The best order of 8 unequal inverse-square repellers on a ring

8 classical particles move on a circle of radius 1: 3 of kind A (charge q = 1), 2 of kind B (charge q = 2), 1 of kind C (charge q = 4) and 2 of kind D (charge q = 6). A pair at chord distance r adds qq′/r². Find the order in the ground state, and enclose its energy E₀.

Bounds, including the cost of other orders, are rounded outwards (lower ones down, upper ones up), and the closest rival's energy down and its slack up. Percentages come from the printed bounds.

Clusters first. Each pair is best off diametrically opposite, which gives AA 3 × 0.25, AB 6 × 0.5, AC 3 × 1, AD 6 × 1.5, BB 1 × 1, BC 2 × 2, BD 4 × 3, CD 2 × 6, DD 1 × 9. So E₀ ≥ 53.75. The sum of a triple's three such pair energies has the minimum (certified as below) AAA 1.000 (×1), AAB 1.640 (×6), AAC 2.843 (×3), AAD 4.000 (×6), ABB 2.618 (×3), ABC 4.448 (×6), ABD 6.204 (×12), ACD 10.364 (×6), ADD 14.374 (×3), BBC 6.562 (×1), BBD 9.000 (×2), BCD 14.186 (×4), BDD 19.117 (×2), CDD 27.825 (×1). Each pair lies in 6 triples, and dividing the total by 6 gives E₀ ≥ 67.50. The 70 clusters of 4, divided by 15, give 80.77. The 56 clusters of 5, divided by 20, give 94.33.

In a fixed cyclic order a pair's angle θ stays between 0 and 2π, and with r = 2 sin(θ/2) its energy has a second derivative of at least (1/8)qq′. Under shifts δ with Σqδ = 0, the pairs' Taylor terms ½ × (1/8)qq′(δ − δ′)² add up to (23/16)Σqδ², as Σq = 23. So trial angles with net torques G (per radian) bound their whole order by E ≥ E_trial − Σ (4/23)G²/q. Take ABBDACAD at 0, 33.84, 74.1, 129.92, 178.5, 221.34, 264.16, 312.67 degrees. For each later particle, a row gives the distance, the pair energy and the torque on that particle, each calculated from the angles.
A₁ | 0.5821, 5.9030448, 19.4049 | 1.205, 1.3773331, 1.8245 | 1.812, 1.8273547, 0.8537 | 1.9998, 0.2500428, 0.0033 | 1.8713, 1.1423329, −0.431 | 1.4844, 0.4538231, −0.4098 | 0.8028, 9.3102581, −21.2446
B₂ | 0.6883, 8.4430824, 23.0344 | 1.4872, 5.4253621, 4.8782 | 1.9056, 0.5507415, 0.1754 | 1.9957, 2.0085919, −0.1317 | 1.8102, 0.6103146, −0.2867 | 1.3012, 7.0880367, −8.2741
B₃ | 0.9362, 13.6922104, 25.8492 | 1.5803, 0.8008394, 0.6212 | 1.9188, 2.1727976, 0.6387 | 1.9923, 0.5038734, −0.0443 | 1.7444, 3.9435896, −2.2117
D₄ | 0.8227, 8.8645583, 19.642 | 1.4316, 11.7098174, 11.4231 | 1.8426, 1.7671326, 0.7457 | 1.9994, 9.0051852, −0.2162
A₅ | 0.7304, 7.4978073, 19.1125 | 1.3597, 0.5409352, 0.5835 | 1.8422, 1.7680447, 0.7474
C₆ | 0.7301, 7.5044835, 19.1394 | 1.4305, 11.7277887, 11.4587
A₇ | 0.8216, 8.8886076, 19.7274
particle | G | slack
A₁ | −0.001 | 1.7×10⁻⁷
B₂ | 0.0094 | 7.7×10⁻⁶
B₃ | 0.0058 | 2.9×10⁻⁶
D₄ | −0.0135 | 5.3×10⁻⁶
A₅ | −0.0015 | 3.9×10⁻⁷
C₆ | 0.0135 | 7.9×10⁻⁶
A₇ | 0.0004 | 2.8×10⁻⁸
D₈ | −0.0131 | 5.0×10⁻⁶
The rows' pair energies sum to 20.2641895 + 24.1261292 + 21.1133104 + 31.3466935 + 9.8067872 + 19.2322722 + 8.8886076. The minimum for ABBDACAD is therefore in [134.77796, 134.77799].

trial for ABBDACAD | lower | upper | gap/E₀
equal spacing | −35 | 140 | 130%
equilibrium rounded to 5° | 117 | 136 | 14%
equilibrium rounded to 1° | 134.32 | 134.80 | 0.36%
equilibrium rounded to 0.1° | 134.7688 | 134.7783 | 0.0070%
Measured from the final upper bound, the cluster bounds leave 60%, 50%, 40% and 30%.

The closest rival, ABCADABD, taken at 0, 34.1, 83.2, 125.9, 174.4, 222.1, 256.5, 312.5, has the torques 0.0126, 0.0585, −0.105, 0.0656, −0.144, 0.0092, 0.1712, −0.0682, so it can't go below its energy less its slack, 134.7961 − 0.0049 = 134.7912. Certifying all 108 orders (up to rotation and reflection) at their equilibria, in interval arithmetic, took 0.3 s. The table has the lowest 14 and the highest two.
rank | order | spacings, each to the nearest degree | E, at least
1 | ABBDACAD | 34, 40, 56, 49, 43, 43, 49, 47 | 134.77798
2 | ABCADABD | 34, 49, 43, 48, 48, 34, 56, 48 | 134.7960
3 | ABCADBAD | 34, 49, 43, 49, 56, 34, 48, 47 | 134.8011
4 | AADACBBD | 28, 47, 48, 43, 49, 41, 56, 47 | 134.894
5 | ABCBADAD | 34, 49, 49, 34, 48, 49, 49, 48 | 134.899
6 | ABADACBD | 34, 34, 47, 48, 43, 50, 56, 47 | 134.917
7 | ABBCADAD | 34, 40, 49, 43, 49, 50, 49, 47 | 134.924
8 | ABDBACAD | 34, 56, 56, 34, 41, 43, 48, 48 | 134.968
9 | ABDABDAC | 34, 56, 48, 34, 56, 48, 43, 41 | 134.969
10 | AADABCBD | 28, 47, 47, 34, 49, 50, 56, 47 | 135.028
11 | ABCABDAD | 34, 49, 41, 34, 56, 49, 49, 47 | 135.086
12 | AACADBBD | 28, 41, 43, 48, 56, 41, 56, 47 | 135.092
13 | ABBDADAC | 33, 40, 56, 50, 50, 48, 43, 41 | 135.144
14 | ABDACADB | 33, 55, 49, 43, 43, 49, 55, 33 | 135.161
107 | AAABBDDC | 26, 26, 32, 39, 55, 75, 67, 40 | 139.14
108 | AAABCDDB | 26, 26, 32, 48, 67, 75, 55, 32 | 139.50
The first equilibrium's energy is at most 134.77799. So 134.77798 ≤ E₀ ≤ 134.77799, and the ground state is ABBDACAD. Any inequivalent order costs at least 0.018 more, about 0.013% of E₀.